Sum-rule bounds on the polarizability of RbF

RbF has a bond of 2.35 Å, with z pointing from Rb to F. Ĥ is the Coulomb Hamiltonian of 8 electrons (10 more are frozen) in 8 orbitals: 4σ² 5σ² 2π⁴ of Hartree–Fock (RHF) in def2-TZVPD (whose core potential replaces a further 28 electrons, not counted in the labels), and the 4 virtual combinations spanning their coupled response to an electric field along x. Its rounded integrals define a finite-basis problem, not the continuum one. Energies are in Eh, with totals counted from E(RHF) = −123.322 Eh. The Fock levels are 4σ −0.777, 5σ −0.407, 2π −0.405, v₁ 0.314, v₂ 0.392, v₃ 0.590 and v₄ 0.636. Percentages are uncertified weights of vectors in excitations i → a of the RHF determinant (only the largest are listed).

ψ is the lowest of 480 ¹A₁ states (in C₂v). An excited state n, at ω above it, has strength s = |⟨n|X|ψ⟩|², where X sums the electrons' coordinates. Bound α_xx = 2Σs/ω in atomic units, from the sums m_k = Σsωᵏ, which are expectation values in ψ, and a sharp floor under ω. Bounds are rounded outwards. Widths are taken from the printed bounds; other table entries, intermediate steps and diagnostics use unrounded values.

X takes ψ into 444 excited ¹B₁ states, as 34% 4σ → v₂, 33% 2π → v₁ and 18% 2π → v₄. The lowest (99% 2π → v₁) has ω ≥ Δ = 0.430. Both ψ and Δ come from an untimed diagonalization, and are then verified. The sums are m₀ = 3.24843, m₁ = 2.32986, m₂ = 1.78945 and m₃ = 1.44817. Putting every ω at Δ gives Unsöld's α_xx ≤ 2m₀/Δ = 6.4969/0.430 ≈ 15.2. The mean is a₁ = m₁/m₀ = 0.71723, so by convexity α_xx ≥ 6.4969/0.71723 ≈ 9.05. With the variance b₁² = m₂/m₀ − a₁² ≈ 0.03645, the worst case is a 2×2 matrix with elements a₁, b₁ and a* that has one level at Δ. That needs a* = 0.430 + 0.03645/(0.71723 − 0.430) ≈ 0.5569, so α_xx ≤ 6.4969/(0.71723 − 0.03645/0.5569) ≈ 9.97. From m₃ the true element is a₂ ≈ 0.6739, and 6.4969/(0.71723 − 0.03645/0.6739) ≈ 9.79 is a lower bound again. In general the sums through m_2k fix k Lanczos steps, and α_xx = 2m₀/(a₁ − b₁²/(a₂ − b₂²/…)). As the derivatives of 1/ω alternate in sign, this is too low when cut off after a_k (Gauss), and too high when closed by the a* that puts a pole at Δ (Radau):
k | a_k | b_k | a* | α_xx ≥ | ≤ | width/middle
1 | 0.7172 | 0.1909 | 0.5569 | 9.05 | 9.97 | 9.7%
2 | 0.6739 | 0.3803 | 1.666 | 9.79 | 9.92 | 1.3%
3 | 2.330 | 0.8292 | 1.466 | 9.878 | 9.903 | 0.25%
4 | 1.996 | 0.9600 | 2.171 | 9.8950 | 9.9006 | 0.057%
5 | 3.846 | 2.058 | 2.958 | 9.8977 | 9.8999 | 0.022%

The 5 steps take 0.5 ms. At k = 2, Gauss puts the rounded strengths 1.441 at 0.503 and 1.807 at 0.888, and Radau 0.934 at 0.430, 2.303 at 0.829 and 0.011 at 1.799. The uncertified spectrum's main lines are 0.886 at 0.431 (99% 2π → v₁), 0.964 at 0.743 (70% 2π → v₄) and 1.34 at 0.881 (99% 4σ → v₂). Radau's pole at Δ gives 44% of its bound, and the real level 42% of α_xx. The upper side has 14% of the unrounded slack. The oscillator strengths sum to 2m₁ = 4.66, against 8 active electrons.

For comparison, coupled Hartree–Fock with all explicit electrons and all of def2-TZVPD gives α_xx = 15.3 (uncertified). At a frequency ν < 0.430, 2/ω becomes 1/(ω − ν) + 1/(ω + ν). At k = 5, the ν² coefficient of α_xx lies in [30.97, 31.12], and α_xx(ν) in:
ν | k = 1 | k = 2 | k = 5
0.13 | [9.36, 10.57] | [10.29, 10.50] | [10.4622, 10.4676]
0.26 | [10.4, 13.2] | [12.26, 13.03] | [12.898, 12.941]
0.39 | [12.8, 32.9] | [19.3, 31.7] | [28.5, 30.8]

Changing Rb–F from 2.35 Å, with new orbitals:
Rb–F | Δ | m₀ | a₁ | b₁ | α_xx at k = 1 | at k = 5
2.00 Å | 0.487 | 3.148 | 0.7427 | 0.202 | [8.47, 9.27] | [9.1599, 9.1621]
2.70 Å | 0.394 | 3.294 | 0.6872 | 0.200 | [9.58, 10.77] | [10.6613, 10.6645]
3.20 Å | 0.363 | 3.313 | 0.6613 | 0.220 | [10.0, 11.7] | [11.4505, 11.4565]

So α_xx rises at each step from 2.00 Å to 3.20 Å.